Binary alloy on the bcc lattice, with V₁, V₃ and W

The infinite bcc lattice consists of the integer points (x, y, z) with all three coordinates even or all odd, with metric R² = x² + y² + z². Each site has an occupation n = 0 or 1, and H = Σ V nᵢnⱼ + Σ W nᵢnⱼnₖ, counting each pair once, with couplings labelled by symmetry class. A solute atom has n = 1, and a host atom n = 0. W acts on every image of the straight row (0,0,0), (1,1,1), (2,2,2) (4 per site).

class | R² | example | pairs per site
1 | 3 | (0,0,0) to (1,1,1) | 4
3 | 8 | (0,0,0) to (2,2,0) | 6

Bound the least energy per site E₀ at each concentration θ from 0 to 1, for (V₁, V₃, W) = (−2, 1, 1), (4, 2, 1), (20, 6, −1) and (3, 2, 2).

With spatial averages θ = ⟨n⟩, P = ⟨nᵢnⱼ⟩ and T = ⟨nᵢnⱼnₖ⟩, the energy per site is E = 4V₁P₁ + 6V₃P₃ + 4WT. An inequality that holds in every state of a small cluster can be averaged over all the cluster's symmetry images. That makes it a linear constraint on these moments in any configuration, periodic or not. Below, a, b, c, … are the values on a cluster's sites, in order, and brackets give the classes of their pairs. Coexisting domains of two structures attain the chord between their points (θ, E). Kanamori's method proves a chord to be E₀ by writing E minus the chord as a sum of nonnegative terms.

For (−2, 1, 1), E = −8P₁ + 6P₃ + 4T. A search of periodic cells suggests these structures, with moments (θ, P₁, P₃, T):
I: the pure host; (0, 0, 0, 0); E = 0
II: solute atoms only where 5x − z ≡ 0, 2, 6, 20 mod 24 (12-site cell, space group Ibam); (1/3, 1/6, 1/18, 0); E = −1
III: solute atoms only where z ≡ 0, 1 mod 4 (4-site cell, B11 order); (1/2, 1/4, 1/6, 0); E = −1
IV: host atoms only at (0,0,0), (1,3,3), with periods (2,0,0), (0,4,0), (0,0,4) (8-site cell, space group Cmcm); (3/4, 9/16, 1/2, 3/8); E = 0
V: the pure solute; (1, 1, 1, 1); E = 2

On the straight row a (0,0,0), b (1,1,1), c (2,2,2) [ab, bc in class 1; abc in T], L₁ = ⟨b(1−a)(1−c)⟩ = θ − 2P₁ + T ≥ 0.
On the tetrahedron a (2,0,0), b (0,2,0), c (1,1,1), d (0,0,2) [ac, bc, cd in class 1; ab, ad, bd in 3], the integer N = a+b−c+d has ⟨N⟩ = 2θ and ⟨N²⟩ = 4θ − 6P₁ + 6P₃, so N(N−1) ≥ 0 gives L₂ = θ − 3P₁ + 3P₃ ≥ 0.
Chord I–II is exact, as E + 3θ = L₁ + 2L₂ + 3T ≥ 0.
On the regular tetrahedron a (0,0,0), b (2,2,0), c (2,0,2), d (0,2,2) [all pairs in class 3], N = a+b+c+d has ⟨N⟩ = 4θ and ⟨N²⟩ = 4θ + 12P₃, so (N−1)(N−2) ≥ 0 gives L₃ = 1 − 4θ + 6P₃ ≥ 0.
Chord II–III is exact, as E + 1 = 4L₁ + L₃ ≥ 0.
On the sites of L₃, N = a+b+c+d has ⟨N⟩ = 4θ and ⟨N²⟩ = 4θ + 12P₃, so (N−2)(N−3) ≥ 0 gives L₄ = 3 − 8θ + 6P₃ ≥ 0.
Chord III–IV is exact, as E − (4θ − 3) = 4L₁ + L₄ ≥ 0.
On (0,0,0), (2,2,0) [in class 3], L₅ = ⟨(1−a)(1−b)⟩ = 1 − 2θ + P₃ ≥ 0.
Chord IV–V is exact, as E − (8θ − 6) = 4L₁ + 6L₅ ≥ 0.

The formation energies E − 2θ are −5/3 (II), −2 (III) and −3/2 (IV). A linear program at fixed θ also bounds E₀, starting from the range that the one-site moment leaves each term alone (Fréchet's inequalities). The table gives its bound at the θ of II, III and IV as larger clusters are admitted, and the worst gap there, relative to the 1 by which III beats a random arrangement with the same θ, which has E = 0.

θ | 1/3 | 1/2 | 3/4 | gap
each term alone (Fréchet) | −8/3 | −4 | −2 | 300%
plus L on ≤ 3 sites | −4/3 | −2 | 0 | 100%
plus L on ≤ 4 sites | −1 | −1 | 0 | 0

For (4, 2, 1), E = 16P₁ + 12P₃ + 4T. The candidates are:
I: θ = 0, E = 0
VI: solute atoms only where 2x + z ≡ 0 mod 5 (5-site cell, space group I4/m); (1/5, 0, 0, 0); E = 0
VII: solute atoms only where z ≡ 0 mod 3 (3-site cell, C11b order); (1/3, 0, 1/9, 0); E = 4/3
VIII: solute atoms only where 3x − z ≡ 0, 2 mod 8 (4-site cell, space group Imma); (1/2, 1/8, 1/4, 0); E = 5
IX: host atoms only where z ≡ 0 mod 3 (3-site cell, C11b order); (2/3, 1/3, 4/9, 0); E = 32/3
X: host atoms only where 2x + z ≡ 0 mod 5 (5-site cell, space group I4/m); (4/5, 3/5, 3/5, 2/5); E = 92/5
V: θ = 1, E = 32

Chord I–VI is exact, as E = 16P₁ + 12P₃ + 4T ≥ 0.
On the centred tetrahedron a (0,0,0), b (2,2,0), c (1,1,1), d (2,0,2), e (0,2,2) [ac, bc, cd, ce in 1; ab, ad, ae, bd, be, de in 3], N = a+b+c+d+e has ⟨N⟩ = 5θ and ⟨N²⟩ = 5θ + 8P₁ + 12P₃, so (N−1)(N−2) ≥ 0 gives L₆ = 1 − 5θ + 4P₁ + 6P₃ ≥ 0.
Chord VI–VII is exact, as E − (10θ − 2) = 2L₆ + 8P₁ + 4T ≥ 0.
On the sites of L₆, N = a+b+2c+d+e has ⟨N⟩ = 6θ and ⟨N²⟩ = 8θ + 16P₁ + 12P₃, so (N−2)(N−3) ≥ 0 gives L₇ = 3 − 11θ + 8P₁ + 6P₃ ≥ 0.
Chord VII–VIII is exact, as E − (22θ − 6) = 2L₇ + 4T ≥ 0.
On the sites of L₆, N = a+b+2c+d+e has ⟨N⟩ = 6θ and ⟨N²⟩ = 8θ + 16P₁ + 12P₃, so (N−3)(N−4) ≥ 0 gives L₈ = 6 − 17θ + 8P₁ + 6P₃ ≥ 0.
Chord VIII–IX is exact, as E − (34θ − 12) = 2L₈ + 4T ≥ 0.
On (0,0,0), (1,1,1) [in class 1], L₉ = ⟨(1−a)(1−b)⟩ = 1 − 2θ + P₁ ≥ 0.
On the sites of L₆, N = a+b+c+d+e has ⟨N⟩ = 5θ and ⟨N²⟩ = 5θ + 8P₁ + 12P₃, so (N−3)(N−4) ≥ 0 gives L₁₀ = 6 − 15θ + 4P₁ + 6P₃ ≥ 0.
Chord IX–X is exact, as E − (58θ − 28) = 4L₁ + 16L₉ + 2L₁₀ ≥ 0.
Chord X–V is exact, as E − (68θ − 36) = 4L₁ + 12L₅ + 24L₉ ≥ 0.
The formation energies E − 32θ are −32/5 (VI), −28/3 (VII), −11 (VIII), −32/3 (IX) and −36/5 (X).

For (20, 6, −1), E = 80P₁ + 36P₃ − 4T. The candidates are:
I: θ = 0, E = 0
VI: θ = 1/5, E = 0
VII: θ = 1/3, E = 4
XI: solute atoms only where x ≡ 0 mod 2 (2-site cell, B2 order); (1/2, 0, 1/2, 0); E = 18
IX: θ = 2/3, E = 128/3
XII: host atoms only where 3x − z ≡ 0 mod 8 (4-site cell, space group Immm); (3/4, 1/2, 13/24, 3/8); E = 58
X: θ = 4/5, E = 68
XIII: host atoms only at (0,0,0), with periods (2,2,2), (2,−2,2), (−2,2,2) (8-site cell, space group Im-3m); (7/8, 3/4, 3/4, 3/4); E = 84
V: θ = 1, E = 112

On the sites of L₁, ⟨ab(1−c) + bc(1−a)⟩ = 2P₁ − 2T, so L₁₁ = P₁ − T ≥ 0.
Chord I–VI is exact, as E = 4L₁₁ + 76P₁ + 36P₃ ≥ 0.
Chord VI–VII is exact, as E − (30θ − 6) = 6L₆ + 4L₁₁ + 52P₁ ≥ 0.
On a (1,1,−1), b (0,0,0), c (2,0,0), d (0,2,0), e (1,−1,1), f (−1,1,1), g (1,1,1), k (0,0,2), add these lines, whose means follow the arrows:
  −(b + g) − 2(a + c + d + e + f + k) → −14θ
  ab + ac + ad + be + bf + ce + cg + df + dg + ek + fk + gk → 12P₁
  ae + af + cd + ck + dk + ef → 6P₃
Over 2⁸ states the least sum is −4, so L₁₂ = 2 − 7θ + 6P₁ + 3P₃ ≥ 0.
Chord VII–XI is exact, as E − (84θ − 24) = 4L₁₁ + 12L₁₂ + 4P₁ ≥ 0.
On the sites of L₁₂, add:
  −2(b + g) − 3(a + c + d + e + f + k) → −22θ
  ab + ac + ad + be + bf + ce + cg + df + dg + ek + fk + gk → 12P₁
  ae + af + cd + ck + dk + ef → 6P₃
Over 2⁸ states the least sum is −8, so L₁₃ = 4 − 11θ + 6P₁ + 3P₃ ≥ 0.
On a (1,1,−1), b (0,0,0), c (2,0,0), d (0,2,0), e (2,2,0), f (1,−1,1), g (−1,1,1), k (1,1,1), l (0,0,2), add:
  −2(c + d + e + f + g) − 3l − 4(a + b) − 5k → −26θ
  3ek + 2(ab + ae + bk) + cf + dg + fl + gl + kl → 14P₁
  2be + cd + cl + dl + fg → 6P₃
  2ak − (ce + de) → 0, in a further class 2, with R² = 4
  cg + df − (ef + eg) → 0, in a further class 4, with R² = 11
  −ekl → −T
Over 2⁹ states the least sum is −10, so L₁₄ = 10 − 26θ + 14P₁ + 6P₃ − T ≥ 0.
Chord XI–IX is exact, as E − (148θ − 56) = 4L₁₃ + 4L₁₄ ≥ 0.
On a (1,1,−1), b (0,0,0), c (2,0,0), d (0,2,0), e (1,−1,1), f (−1,1,1), g (1,1,1), k (0,0,2), l (2,2,2), add:
  2l − 3g − 9(b + c + d + k) − 11(a + e + f) → −70θ
  4gl + 3(ab + be + bf) + 2(ac + ad + ce + df + ek + fk) + bg + cg + dg + gk → 29P₁
  4(ae + af + ef) + 2(cd + ck + dk) → 18P₃
  bc + bd + bk − (ag + eg + fg) → 0, in class 2
  2(ak + cf + de) − 2(al + el + fl) → 0, in class 4
  −2bgl → −2T
Over 2⁹ states the least sum is −29, so L₁₅ = 29 − 70θ + 29P₁ + 18P₃ − 2T ≥ 0.
Chord IX–XII is exact, as E − (184θ − 80) = 22L₉ + 2L₁₅ ≥ 0.
On a (−1,−1,−1), b (1,1,−1), c (0,0,0), d (2,0,0), e (0,2,0), f (1,−1,1), g (−1,1,1), k (1,1,1), l (0,0,2), m (2,2,2), add:
  −4(a + m) − 10(c + k) − 14(b + d + e + f + g + l) → −112θ
  4ck + 3(ac + bc + cf + cg + dk + ek + kl + km) + 2(bd + be + df + eg + fl + gl) → 40P₁
  3(bf + bg + de + dl + el + fg) + 2(ab + af + ag + dm + em + lm) → 30P₃
  2(bl + dg + ef) − (ad + ae + al + bm + fm + gm) → 0, in class 4
  −3(ack + ckm) → −6T
Over 2¹⁰ states the least sum is −50, so L₁₆ = 25 − 56θ + 20P₁ + 15P₃ − 3T ≥ 0.
Chord XII–X is exact, as E − (200θ − 92) = (128/3)L₉ + (8/3)L₁₀ + (4/3)L₁₆ ≥ 0.
Chord X–XIII is exact, as E − ((640/3)θ − 308/3) = 16L₅ + (160/3)L₉ + (4/3)L₁₆ ≥ 0.
Chord XIII–V is exact, as E − (224θ − 112) = 36L₅ + 76L₉ + 4L₁₁ ≥ 0.
The formation energies E − 112θ are −112/5 (VI), −100/3 (VII), −38 (XI), −32 (IX), −26 (XII), −108/5 (X) and −14 (XIII).

For (3, 2, 2), E = 12P₁ + 12P₃ + 8T. The candidates are:
I: θ = 0, E = 0
VI: θ = 1/5, E = 0
VII: θ = 1/3, E = 4/3
XIV: solute atoms only where 2x + z ≡ 0, 2 mod 5 (5-site cell, space group C2/m); (2/5, 1/10, 1/10, 0); E = 12/5
VIII: θ = 1/2, E = 9/2
IX: θ = 2/3, E = 28/3
X: θ = 4/5, E = 88/5
V: θ = 1, E = 32

Chord I–VI is exact, as E = 12P₁ + 12P₃ + 8T ≥ 0.
Chord VI–VII is exact, as E − (10θ − 2) = 2L₆ + 4P₁ + 8T ≥ 0.
Chord VII–XIV is exact, as E − (16θ − 4) = L₆ + L₇ + 8T ≥ 0.
On the sites of L₆, N = a+b+c+d+e has ⟨N⟩ = 5θ and ⟨N²⟩ = 5θ + 8P₁ + 12P₃, so (N−2)(N−3) ≥ 0 gives L₁₇ = 3 − 10θ + 4P₁ + 6P₃ ≥ 0.
Chord XIV–VIII is exact, as E − (21θ − 6) = L₇ + L₁₇ + 8T ≥ 0.
On a (1,1,−1), b (0,0,0), c (0,2,0), d (2,2,0), e (1,−1,1), f (−1,1,1), g (1,1,1), k (3,1,1), l (1,3,1), m (0,0,2), o (2,0,2), p (2,2,2), r (1,1,3), add:
  −g − 5(a + b + c + d + e + f + k + l + m + o + p + r) → −61θ
  ab + ac + ad + be + bf + bg + cf + cg + cl + dg + dk + dl + em + eo + fm + gm + go + gp + ko + kp + lp + mr + or + pr → 24P₁
  2(af + al + ef + er + kl + kr) + ae + ak + bd + bo + cm + cp + do + ek + fl + fr + lr + mp → 24P₃
  bc + bm + cd + dp + mo + op − (ag + eg + fg + gk + gl + gr) → 0, in class 2
  bgp + cgo + dgm → 3T
Over 2¹³ states the least sum is −22, so L₁₈ = 22 − 61θ + 24P₁ + 24P₃ + 3T ≥ 0.
Chord VIII–IX is not proved: E − (29θ − 71/7) = (3/7)L₈ + (3/7)L₁₇ + (2/7)L₁₈ + (50/7)T ≥ 0 falls 1/7 short, at moments (4/7, 1/4, 2/7, 0) for which no structure was found.
Chord IX–X is exact, as E − (62θ − 32) = 8L₁ + 20L₉ + 2L₁₀ ≥ 0.
Chord X–V is exact, as E − (72θ − 40) = 8L₁ + 12L₅ + 28L₉ ≥ 0.
The formation energies E − 32θ are −32/5 (VI), −28/3 (VII), −52/5 (XIV), −23/2 (VIII), −12 (IX) and −8 (X).

The searches whose results were kept took 3 s.